Contact forces on a line: energy bounds for AABBC with masses 1 : 1 : 1

Particles on a continuous line, at zero total momentum, have H = Σpᵢ²/2mᵢ − Σgᵢⱼ δ(xᵢ − xⱼ), with ħ = 1, masses m_A = 1, m_B = 1 and m_C = 1, and couplings g_AA = 0, g_AB = 2, g_AC = 3, g_BB = −1 and g_BC = 0. Like particles are bosons. Bound the bottom E of the spectrum of AABBC, and test its stability.

Bounds given as decimals are rounded outwards (lower ones down, upper ones up), and decimal values of ε down. Percentages come from the printed numbers.

Pairs. If the kinetic energy is shared out as Σaᵢⱼpᵢⱼ², with pᵢⱼ conjugate to xᵢ − xⱼ, each attractive pair contributes at least −g²/4a. With μ the reduced mass, the naive a = 1/(8μ) drops the pairs' overall motion, and Hall and Post's a = (mᵢ + mⱼ)/(2μΣm) does not. Their optimized version also mixes spectators' momenta into each pᵢⱼ (particles are numbered alphabetically). Percentages are gaps to the best upper bound, relative to its size.
The attractive pairs AB and AC get a = (1/4, 1/4) and E ≥ 4 × (−4) + 2 × (−9) = −34 (229%), or a = (2/5, 2/5) and E ≥ 4 × (−5/2) + 2 × (−45/8) = −85/4 (106%). With p₁₃ = (p₁ − p₃)/2 + (4/69)p₂ + (43/276)p₄ + (49/276)p₅ and p₁₅ = (p₁ − p₅)/2 − (21/202)p₂ + (6/101)(p₃ + p₄), the shares can be a = (0.5789, 0.7450), rounded down, and E ≥ −12.95 (25%).

Orderings. Cut space into the orderings of the particles, and split each contact's g into shares y and y′ for the two orderings that meet there. In one ordering, give the particles numbers u that step up by y from left to right. Completing the squares |∂ᵢΨ + 2mᵢuᵢΨ|², with Σmu shifted to 0, absorbs those shares and leaves the energy ε = −2[Σmu² − (Σmu)²/Σm], so E ≥ min ε. One choice is y = g/2. Another is Barta's, 2mᵢuᵢ = −∂ᵢ ln ψ for ψ = exp(−Σκᵢⱼ|xᵢ − xⱼ|) with κ = μg, and then ε is ψ's local energy. Mirror images are counted together.
Here κ = 0 (AA), 1 (AB), 3/2 (AC), −1/2 (BB) and 0 (BC).
ordering | ε for y = g/2 | 2mu from ψ | its ε
AABBC | −7/5 | −7/2, −7/2, 5/2, 3/2, 3 | −21
AABCB | −12/5 | −7/2, −7/2, 5/2, 3, 3/2 | −21
AACBB | −23/5 | −7/2, −7/2, 3, 5/2, 3/2 | −21
ABABC | −68/5 | −7/2, 1/2, −3/2, 3/2, 3 | −13
ABACB | −19 | −7/2, 1/2, −3/2, 3, 3/2 | −13
ABBAC | −53/5 | −7/2, 1/2, −1/2, 1/2, 3 | −11
ABBCA | −23/5 | −7/2, 1/2, −1/2, 0, 7/2 | −25/2
ABCAB | −77/5 | −7/2, 1/2, 0, 3/2, 3/2 | −17/2
ABCBA | −4 | −7/2, 1/2, 0, −1/2, 7/2 | −25/2
ACABB | −107/5 | −7/2, 0, −1/2, 5/2, 3/2 | −21/2
ACBAB | −68/5 | −7/2, 0, 1/2, 3/2, 3/2 | −17/2
BAABC | −28/5 | −3/2, −3/2, −3/2, 3/2, 3 | −9
BAACB | −47/5 | −3/2, −3/2, −3/2, 3, 3/2 | −9
BABAC | −122/5 | −3/2, −3/2, −1/2, 1/2, 3 | −7
BACAB | −34 | −3/2, −3/2, 0, 3/2, 3/2 | −9/2
BBAAC | −7 | −3/2, −5/2, 1/2, 1/2, 3 | −9
Halving is limited by BACAB, where u = (0, 1, 5/2, 4, 5) and E ≥ −2[193/4 − (25/2)²/5] = −34 (229%). Barta's choice is limited by AABBC, and gives E ≥ −21 (103%).

Best shares. Maximizing min ε, with y + y′ ≥ g at each contact, is a convex problem, whose solution is rounded here. The last column compares its multipliers with the orderings' probabilities in the best one-term trial state, each rounded so that they add up to 1.
ordering | y | ε | probability
AABBC | 0, 2.25, −0.5, 0.47 | −10.64 | 0.033 / 0.024
AABCB | 0, 2.12, 0.17, −0.47 | −10.58 | 0.056 / 0.038
AACBB | 0, 2.33, −0.17, −0.5 | −10.58 | 0.067 / 0.044
ABABC | 1.41, −0.25, 1.26, 0.54 | −10.63 | 0.047 / 0.042
ABACB | 1.34, −0.12, 1.75, −0.54 | −10.68 | 0.077 / 0.068
ABBAC | 1.64, −0.5, 0.74, 1.28 | −10.56 | 0.054 / 0.051
ABBCA | 1.81, −0.5, 0.18, 1.72 | −10.58 | 0.052 / 0.050
ABCAB | 1.61, −0.19, 1.25, 0.2 | −10.58 | 0.080 / 0.089
ABCBA | 1.8, −0.18, −0.18, 1.8 | −10.63 | 0.029 / 0.027
ACABB | 1.28, 0.67, 1.02, −0.5 | −10.66 | 0.076 / 0.072
ACBAB | 1.53, 0.19, 0.98, 0.19 | −10.63 | 0.073 / 0.082
BAABC | 0.59, 0, 1.57, 0.53 | −10.66 | 0.062 / 0.070
BAACB | 0.66, 0, 2.06, −0.53 | −10.61 | 0.097 / 0.112
BABAC | 0.36, 0.69, 0.43, 1.47 | −10.61 | 0.072 / 0.084
BACAB | 0.39, 0.94, 0.94, 0.39 | −10.61 | 0.052 / 0.073
BBAAC | −0.5, 1.31, 0, 1.72 | −10.60 | 0.073 / 0.074
So E ≥ −10.68, and with six decimals in y, E ≥ −10.62 (2.9%, 0.1 s).

Upper bounds. The state exp(−Σ c × gap between neighbours) is continuous if each rate c depends only on the two groups that the gap separates, and an ordering then has weight Π1/c, as does its mirror image.
Barta's ψ has c = 7/2 (A|ABBC), 3/2 (B|AABC), 3 (C|AABB), 7 (AA|BBC), 3 (AB|ABC), 7/2 (AC|ABB), 4 (BB|AAC) and 9/2 (BC|AAB), and the weighted mean of its ε gives E ≤ −9.82. Rates (3.3, 2, 3.2, 6.2, 3.5, 3.8, 4, 4.6) give −10.21, and a sum of six such terms gives −10.32 (7.2 s).

Result. The same method bounds the fragments, whose energies are the break-up thresholds. For the whole cluster, −10.62 ≤ E ≤ −10.32. The thresholds obey E(AABC) ≥ −7.97, E(AAC) + E(BB) ≥ −4.83, E(ABC) + E(AB) ≥ −4.46 and E(ABBC) ≥ −4.32, and the rest are no lower than the last, so AABBC is stable by at least 2.3.